The Neumann gap of a polyomino of 24 squares

· · · · · · A
· · · · B C D
E F G · H I ·
· J K L M · ·
N O P Q R S T
U · · V W · ·
X · · · · · ·

With ∂ψ/∂n = 0 on the boundary of these 24 unit squares, the continuum −∇² has λ₁ = 0. Bound λ₂. How good are the upper bounds from its area and moments?

Bounds are rounded outwards (lower ones down, upper ones up). Widths and ratios come from the printed bounds.

Let m be the mean of ψ on a square. Over adjacent pairs, Σ(m − m′)² ≤ ∫|∇ψ|², and the variance within the squares is at most ∫|∇ψ|²/π². Adding the variances between and within them gives 1/λ₂ ≤ 1/a + 1/π², where a is the gap of the squares' graph Laplacian.

Dropping CI, FJ, JO, KP, MR and VW leaves a tree. Join every pair of squares by its path. By Cauchy–Schwarz, 24/a is at most the largest total length of the paths through one link.

link | smaller side | sizes | each side's summed distances to it | total length
LQ | NOPQRSTUVWX | 11, 13 | 24, 36 | 11×13 + 13×24 + 11×36 = 851
LM | ABCDHIM | 7, 17 | 17, 47 | 7×17 + 17×17 + 7×47 = 737
HM | ABCDHI | 6, 18 | 11, 64 | 6×18 + 18×11 + 6×64 = 690
PQ | NOPUX | 5, 19 | 10, 58 | 5×19 + 19×10 + 5×58 = 575
BH | ABCD | 4, 20 | 6, 83 | 4×20 + 20×6 + 4×83 = 532
KL | EFGJK | 5, 19 | 7, 59 | 5×19 + 19×7 + 5×59 = 523
OP | NOUX | 4, 20 | 6, 77 | 4×20 + 20×6 + 4×77 = 508
BC | ACD | 3, 21 | 3, 103 | 3×21 + 21×3 + 3×103 = 435
QR | RSTW | 4, 20 | 4, 65 | 4×20 + 20×4 + 4×65 = 420
NO | NUX | 3, 21 | 3, 97 | 3×21 + 21×3 + 3×97 = 417
GK | EFG | 3, 21 | 3, 79 | 3×21 + 21×3 + 3×79 = 363
CD | AD | 2, 22 | 1, 124 | 2×22 + 22×1 + 2×124 = 314
NU | UX | 2, 22 | 1, 118 | 2×22 + 22×1 + 2×118 = 302
FG | EF | 2, 22 | 1, 100 | 2×22 + 22×1 + 2×100 = 266
RS | ST | 2, 22 | 1, 86 | 2×22 + 22×1 + 2×86 = 238
AD | A | 1, 23 | 0, 146 | 23 + 146 = 169
UX | X | 1, 23 | 0, 140 | 23 + 140 = 163
EF | E | 1, 23 | 0, 122 | 23 + 122 = 145
ST | T | 1, 23 | 0, 108 | 23 + 108 = 131
HI | I | 1, 23 | 0, 92 | 23 + 92 = 115
RW | W | 1, 23 | 0, 88 | 23 + 88 = 111
JK | J | 1, 23 | 0, 84 | 23 + 84 = 107
QV | V | 1, 23 | 0, 72 | 23 + 72 = 95

So a ≥ 24/851 and λ₂ ≥ 0.0281. The full Laplacian has the diagonal (1, 2, 3, 2, 1, 3, 2, 3, 2, 3, 4, 3, 3, 2, 3, 3, 4, 4, 2, 1, 2, 2, 2, 1). With 0.0791 taken off it, the pivots are 0.921, 1.92, 2.40, 0.418, 0.921, 1.84, 1.38, 2.17, 0.146, 2.16, 2.29, 2.48, −0.924, 1.92, 1.74, 1.45, 2.79, 4.90, 1.72, 0.338, 1.10, 1.55, 0.963, 5.5×10⁻⁵. Only M's is negative, so a > 0.0791 and λ₂ ≥ 0.0784. From above, try a bilinear ψ with these corner values:

  ·   ·   ·   ·   ·   ·  24  24
  ·   ·   ·   ·  17  19  22  23
−11 −11  −9  −9  15  17  19  23
−11 −11  −9  −5   6  12  17   ·
−16 −13  −9  −4   1   3   2   2
−17 −15  −9  −3  −1   1   2   2
−19 −19   ·  −1  −1   0   ·   ·
−20 −20   ·   ·   ·   ·   ·   ·

Summed from A to X, ∫|∇ψ|² = (16 + 48 + 76 + 60 + 0 + 24 + 64 + 406 + 156 + 64 + 124 + 444 + 406 + 52 + 160 + 184 + 84 + 48 + 10 + 0 + 64 + 16 + 16 + 6)/6 = 1264/3, ∫ψ² = (19468 + 10428 + 13378 + 17058 + 4356 + 3612 + 2332 + 5824 + 9582 + 4000 + 1702 + 222 + 1288 + 8398 + 4840 + 1498 + 150 + 60 + 148 + 144 + 11056 + 88 + 10 + 13692)/36 = 66667/18 and ∫ψ = 1/4. Without its mean, ψ gives λ₂ ≤ 0.114. On triangles of diameter h, Crouzeix–Raviart elements with Liu's correction, and conforming linear ones, give these lower and upper bounds:

h | edges | lower | upper | width/upper | time
1 | 163 | 0.088 | 0.115 | 23% | 8 ms
1/2 | 614 | 0.095 | 0.106 | 10% | 20 ms
1/4 | 2380 | 0.0980 | 0.1022 | 4.1% | 40 ms
1/8 | 9368 | 0.0992 | 0.1009 | 1.7% | 0.3 s (also bounding λ₃ to λ₆)

From the picture's lower left corner, the centroid is (83/24, 41/12), the variances of x and y are 2327/576 and 335/144, and their covariance is 371/288. So 2x + y, less its mean, gives λ₂ ≤ 0.212, which is 2.1 times the table's 0.1009. The disc of equal area (Szegő–Weinberger) gives 1.8412²π/24 ≤ 0.444, or 4.4 times.